H in a slab of width 8 and in a magnetic field of 0.5, m = −1: a lower bound from the local energy, built term by term

An electron moves at distance r from a nucleus of charge 1 fixed at the origin. A magnetic field of strength 0.5 is parallel to z. In the symmetric gauge, and with spin left out, it adds 0.5²/8 times the squared distance from the axis, and 0.5/2 times the angular momentum about it. A hard wall confines it to −4 ≤ z ≤ 4. E is the lowest level with angular momentum −1 about the z axis. In atomic units
  H = −∇²/2 + V, with V = −1/r + (r² − z²)/32 − 1/4.
A large variational calculation gives E ≈ −0.083549 (computed). The task is to prove a lower bound without a basis set.

The configurations are |z| ≤ r with −4 ≤ z ≤ 4. The lowest state is unique and has no nodes beyond those that its symmetry forces, so it is χ times a function of r and z that is even in z, where χ = x − iy. As ∇²χ = 0, ∇²(χf) = χΔf, where Δf = ∇²f + 2∇χ·∇f/χ. Then
  |∇r|² = 1, |∇z|² = 1, ∇r·∇z = z/r, Δr = 4/r, Δz = 0.

The local energy of φ = χ exp(−S) is
  W = Hφ/φ = V + ΔS/2 − |∇S|²/2.
For any state ψ of this form, integration by parts gives ⟨ψ|H − W|ψ⟩ = ∫|∇ψ − ψ∇φ/φ|²/2 ≥ 0, so E ≥ inf W (Barta's inequality). Here S must be finite inside the region. It may have cusps, but no kink across a surface, which would add a delta function to W. W is concave in the coefficients of S, so optimizing them is a convex problem with one constraint for each configuration, and only a few constraints are active. Adding a multiple of f to S changes W at the rate Δf/2 − ∇S·∇f. It can raise the best bound by at most its coefficient times the sum of these rates, weighted by the active constraints' Lagrange multipliers. Limits are for ε → 0⁺. Where W diverges, the constraint is that its leading coefficient is not negative, and the rates are those of that coefficient. The rates use the printed coefficients. Multipliers and optimized values are only computed. The multipliers add up to 1, apart from those where W diverges, and negligible ones are left out. “Proved” means that W ≥ the bound, with its denominators cleared, was verified rigorously for all configurations by Bernstein subdivision. Proved bounds are rounded down, and the gaps and their percentages come from the bounds and E as printed.

Start with S = αr + β ln(16 − z²), for which
  W = (2α − 1)/r + (r² − z²)/32 − α²/2 − 1/4 − β/(16 − z²) + 2αβz²/(r(16 − z²)) − 2(β² + β)z²/(16 − z²)².
With β = −0.04 and α = 0.6, E ≥ −0.37 is proved, which leaves a gap of 0.29 to the computed E.
At the optimum, the active constraint is:
  (1) r = 3.1, z = 3.1 (along +z): multiplier 1
Constraint (1) lies on r = z, where
  W = (2α − 1)/z − 1/4 − β/(16 − z²) − 2βz²/(16 − z²)² − (α − 2βz/(16 − z²))²/2.

Each new term comes from a scan of simple ones, with constants sized from the variational wave function. Every candidate in turn is added, with all the coefficients roughly optimized, and one is picked by how much of the gap it closes, with a penalty for a long Δf. The other candidates shown are sampled afterwards, favouring those that gain, but leaving out any that beat it or nearly tie. Pairs of the candidates shown are tried too, though some may be skipped. A pair is kept only if it looks clearly better than those tried that include the term picked and have no tiny coefficient. The search also tries dropping a term that it added earlier, or changing any constant in it. These tries are reported only when they are adopted.

Round 1. About 50 candidates are tried for a term γf, including these:
  f = z²/(10 + r), Δf = 2/(10 + r) − 8z²/(r(10 + r)²) + 2z²/(10 + r)³.
  f = ln(20 + r² − z²), Δf = 8/(20 + r² − z²) − 4r²/(20 + r² − z²)² + 4z²/(20 + r² − z²)².
  f = ln(3 + r), Δf = 4/(r(3 + r)) − 1/(3 + r)².
  f = (r² − z²)/(10 + r), Δf = 8/(10 + r) − 8r/(10 + r)² + 8z²/(r(10 + r)²) + 2r²/(10 + r)³ − 2z²/(10 + r)³.
  f = z⁴, Δf = 12z².
  f = r² − z², Δf = 8.
  f = ln(10 + r), Δf = 4/(r(10 + r)) − 1/(10 + r)².
With all the coefficients optimized again:
  f | rate at (1) | best γ | bound
  z²/(10 + r) | −0.26 | −0.96 | −0.185
  ln(20 + r² − z²) | 0.2 | 1.9 | −0.137
  ln(3 + r) | −0.012 | −0.91 | −0.354
  (r² − z²)/(10 + r) | 0.31 | 1.1 | −0.133
  z⁴ | −18 | −0.0040 | −0.304
  r² − z² | 4 | 0.085 | −0.107
  ln(10 + r) | −0.0024 | −7.6 | −0.347
Keep r² − z², so that S = αr + β ln(16 − z²) + γ(r² − z²).
With γ = 0.085, β = −0.56 and α = 0.5, E ≥ −0.108 is proved, which leaves a gap of 0.024.
At the optimum, the active constraints are:
  (1) r = 2.54, z = 0.03 (at 89° to +z): multiplier 0.84
  (2) r = 3, z = 3 (along +z): multiplier 0.16
  (3) r = ε, z = 0 (at the origin, at 90° to +z): εW → 2α − 1, multiplier 0.086

Round 2. About 45 candidates are tried for a term δf, including these:
  f = ln(20 + r² − z²).
  f = z⁴/(1 + r)², Δf = 12z²/(1 + r)² − 24z⁴/(r(1 + r)³) + 6z⁴/(1 + r)⁴.
  f = ln(10 + r²), Δf = 10/(10 + r²) − 4r²/(10 + r²)².
  f = (r² − z²)/(20 + r²), Δf = 8/(20 + r²) − 18r²/(20 + r²)² + 18z²/(20 + r²)² + 8r⁴/(20 + r²)³ − 8r²z²/(20 + r²)³.
  f = (r² − z²)/(10 + r).
  f = ln(5 + z²), Δf = 2/(5 + z²) − 4z²/(5 + z²)².
With all the coefficients optimized again:
  f | rates at (1), (2), (3) | weighted sum | best δ | bound
  ln(20 + r² − z²) | −0.046, 0.2, 0 | −0.0066 | −0.64 | −0.1034
  z⁴/(1 + r)² | 0.00043, −4.9, 0 | −0.78 | −0.011 | −0.1006
  ln(10 + r²) | −0.031, −0.096, 0 | −0.041 | −0.28 | −0.0983
  (r² − z²)/(20 + r²) | −0.058, 0.14, 0 | −0.026 | −0.49 | −0.0951
  (r² − z²)/(10 + r) | −0.082, 0.31, 0 | −0.019 | −0.55 | −0.0964
  ln(5 + z²) | 0.20, −0.44, 0 | 0.098 | 0.041 | −0.1033
Keep (r² − z²)/(20 + r²), so that S = αr + β ln(16 − z²) + γ(r² − z²) + δ(r² − z²)/(20 + r²).
With δ = −0.5, γ = 0.0995, β = −0.475 and α = 0.5, E ≥ −0.0952 is proved, which leaves a gap of 0.012.
At the optimum, the active constraints are:
  (1) r = 1.9, z = 0 (at 90° to +z): multiplier 0.45
  (2) r = 3.63, z = 0 (at 90° to +z): multiplier 0.31
  (3) r = 2.74, z = 2.74 (along +z): multiplier 0.24
  (4) r = ε, z = 0 (at the origin, at 90° to +z): εW → 2α − 1, multiplier 0.049
Constraint (1) lies on z = 0, where
  W = (2α − 1)/r − β/16 + 4γ − 1/4 + r²/32 + 4δ/(20 + r²) − 9δr²/(20 + r²)² + 4δr⁴/(20 + r²)³ − (α + 2γr + 2δr/(20 + r²) − 2δr³/(20 + r²)²)²/2.

Round 3. About 40 candidates are tried for a term ηf, including these:
  f = z⁴.
  f = z⁴/(1 + r)².
  f = 1/(1 + r + z) + 1/(1 + r − z), Δf = −8(1 + 2r + r² + 3z²)(1 + r)/(r(1 + r + z)³(1 + r − z)³).
  f = ln(2 + r²), Δf = 10/(2 + r²) − 4r²/(2 + r²)².
  f = ln(10 + r²).
With all the coefficients optimized again:
  f | rates at (1), (2), (3), (4) | weighted sum | best η | bound
  z⁴ | 0, 0, −21, 0 | −5.0 | −0.00055 | −0.0931
  z⁴/(1 + r)² | 0, 0, −3.6, 0 | −0.86 | −0.0066 | −0.0900
  1/(1 + r + z) + 1/(1 + r − z) | 0.11, 0.097, −0.69, −4 | −0.28 | −0.017 | −0.0933
  ln(2 + r²) | 0.11, −0.34, −0.11, 0 | −0.082 | −0.015 | −0.0943
  ln(10 + r²) | 0.102, −0.196, −0.0158, 0 | −0.019 | −0.078 | −0.0943
Keep z⁴/(1 + r)², so that S = αr + β ln(16 − z²) + γ(r² − z²) + δ(r² − z²)/(20 + r²) + ηz⁴/(1 + r)².
With η = −0.007, δ = −0.5, γ = 0.0996, β = −0.563 and α = 0.5, E ≥ −0.0902 is proved, which leaves a gap of 0.0067.
At the optimum, the active constraints are:
  (1) r = 2.92, z = 2.16 (at 42° to +z): multiplier 0.44
  (2) r = 1.99, z = 0.85 (at 65° to +z): multiplier 0.36
  (3) r = 3.9, z = 0 (at 90° to +z): multiplier 0.2
  (4) r = ε, z = 0 (at the origin, at 90° to +z): εW → 2α − 1, multiplier 0.074

Round 4. About 35 candidates are tried for a term ζf, including these:
  f = (r² − z²)/(1 + r), Δf = 8/(1 + r) − 8r/(1 + r)² + 8z²/(r(1 + r)²) + 2r²/(1 + r)³ − 2z²/(1 + r)³.
  f = z²/r, Δf = 2/r − 6z²/r³.
  f = z², Δf = 2.
  f = ln(3 + r).
  f = ln(3 + r + z) + ln(3 + r − z), Δf = 4/(r(3 + r + z)) − 2/(3 + r + z)² − 2z/(r(3 + r + z)²) + 4/(r(3 + r − z)) − 2/(3 + r − z)² + 2z/(r(3 + r − z)²).
With all the coefficients optimized again:
  f | rates at (1), (2), (3), (4) | weighted sum | best ζ | bound
  (r² − z²)/(1 + r) | 0.29, 0.12, −0.87, 0 | −0.0032 | no gain (meaning under about 1% of what is left to gain)
  z²/r | −0.60, 0.13, 0.26, 1 | −0.091 | −0.0032 | −0.0899
  z² | −1.5, 0.53, 1, 0 | −0.27 | −0.015 | −0.0875
  ln(3 + r) | −0.047, 0.022, −0.11, 0.67 | 0.015 | 0.44 | −0.0866
  ln(3 + r + z) + ln(3 + r − z) | −0.039, 0.032, −0.25, 1.3 | 0.041 | 0.085 | −0.0884
Keep ln(3 + r), so that S = αr + β ln(16 − z²) + γ(r² − z²) + δ(r² − z²)/(20 + r²) + ηz⁴/(1 + r)² + ζ ln(3 + r).
With ζ = 0.44, η = −0.015, δ = −0.3, γ = 0.1073, β = −0.86 and α = 0.3535, E ≥ −0.0867 is proved, which leaves a gap of 0.0032.
At the optimum, the active constraints are:
  (1) r = 1.6, z = 0.5 (at 72° to +z): multiplier 0.53
  (2) r = 3.49, z = 1.34 (at 67° to +z): multiplier 0.35
  (3) r = 3.88, z = 2.93 (at 41° to +z): multiplier 0.12

Round 5. About 25 candidates are tried for a term κf, including these:
  f = z²/(3 + r)², Δf = 2/(3 + r)² − 16z²/(r(3 + r)³) + 6z²/(3 + r)⁴.
  f = z⁴/(3 + r)², Δf = 12z²/(3 + r)² − 24z⁴/(r(3 + r)³) + 6z⁴/(3 + r)⁴.
  f = z⁴/(1 + r), Δf = 12z²/(1 + r) − 12z⁴/(r(1 + r)²) + 2z⁴/(1 + r)³.
  f = ln(2 + r²).
  f = (r² − z²)/(2 + r²), Δf = 8/(2 + r²) − 18r²/(2 + r²)² + 18z²/(2 + r²)² + 8r⁴/(2 + r²)³ − 8r²z²/(2 + r²)³.
  f = z⁴.
  f = z²/r.
With all the coefficients optimized again:
  f | rates at (1), (2), (3) | weighted sum | best κ | bound
  z²/(3 + r)² | 0.031, 0.0053, −0.074 | 0.0094 | 0.084 | −0.0862
  z⁴/(3 + r)² | 0.063, 0.17, −0.98 | −0.025 | −0.082 | −0.0859
  z⁴/(1 + r) | 0.52, 1.6, −9.4 | −0.29 | −0.0059 | −0.0862
  ln(2 + r²) | 0.33, −0.30, −0.38 | 0.024 | 0.0040 | −0.0865
  (r² − z²)/(2 + r²) | −0.087, −0.087, 0.090 | −0.066 | −0.012 | −0.0862
  z⁴ | 1.4, 7.6, −45 | −2.0 | −0.000091 | −0.0865
  z²/r | 0.39, 0.070, −0.92 | 0.12 | 0.0038 | −0.0864
Keep z⁴/(3 + r)², so that S = αr + β ln(16 − z²) + γ(r² − z²) + δ(r² − z²)/(20 + r²) + ηz⁴/(1 + r)² + ζ ln(3 + r) + κz⁴/(3 + r)².
With κ = −0.08, ζ = 0.7, η = 0.017, δ = −0.3, γ = 0.1113, β = −0.963 and α = 0.284, E ≥ −0.0861 is proved, which leaves a gap of 0.0026.
At the optimum, the active constraints are:
  (1) r = 1.53, z = 0 (at 90° to +z): multiplier 0.46
  (2) r = 3.68, z = 1.83 (at 60° to +z): multiplier 0.41
  (3) r = 2.4, z = 1.5 (at 51° to +z): multiplier 0.11
  (4) r = 3.4, z = 3.4 (along +z): multiplier 0.02

Round 6. About 19 candidates are tried for a term νf, including these:
  f = z²/(3 + r)².
  f = ln(5 + z²).
  f = (r² − z²)/(2 + r²).
One more from the sample is left out, because its weighted sum of rates is unreliable.
With all the coefficients optimized again:
  f | rates at (1), (2), (3), (4) | weighted sum | best ν | bound
  z²/(3 + r)² | 0.049, −0.0097, −0.029, −0.19 | 0.012 | 0.11 | −0.08514
  ln(5 + z²) | 0.2, −0.177, −0.137, −0.733 | −0.010 | −0.041 | −0.08567
  (r² − z²)/(2 + r²) | −0.17, −0.047, 0.058, 0.29 | −0.085 | −0.012 | −0.08521
Keep z²/(3 + r)², so that S = αr + β ln(16 − z²) + γ(r² − z²) + δ(r² − z²)/(20 + r²) + ηz⁴/(1 + r)² + ζ ln(3 + r) + κz⁴/(3 + r)² + νz²/(3 + r)².
With ν = 0.1, κ = −0.06, ζ = 0.68, η = 0.0105, δ = −0.22, γ = 0.1112, β = −0.936 and α = 0.2772, E ≥ −0.08521 is proved, which leaves a gap of 0.0017.

In all, S = 0.2772r − 0.936 ln(16 − z²) + 0.1112(r² − z²) − 0.22(r² − z²)/(20 + r²) + 0.0105z⁴/(1 + r)² + 0.68 ln(3 + r) − 0.06z⁴/(3 + r)² + 0.1z²/(3 + r)²
gives E ≥ −0.08521. The gap is 0.58% of the first one. Optimized, all the terms give −0.08514, and leaving out one that was added earlier would give:
  without r² − z²: −0.141
  without (r² − z²)/(20 + r²): −0.0882
  without z⁴/(1 + r)²: −0.08553
  without ln(3 + r): −0.0894
  without z⁴/(3 + r)²: −0.0862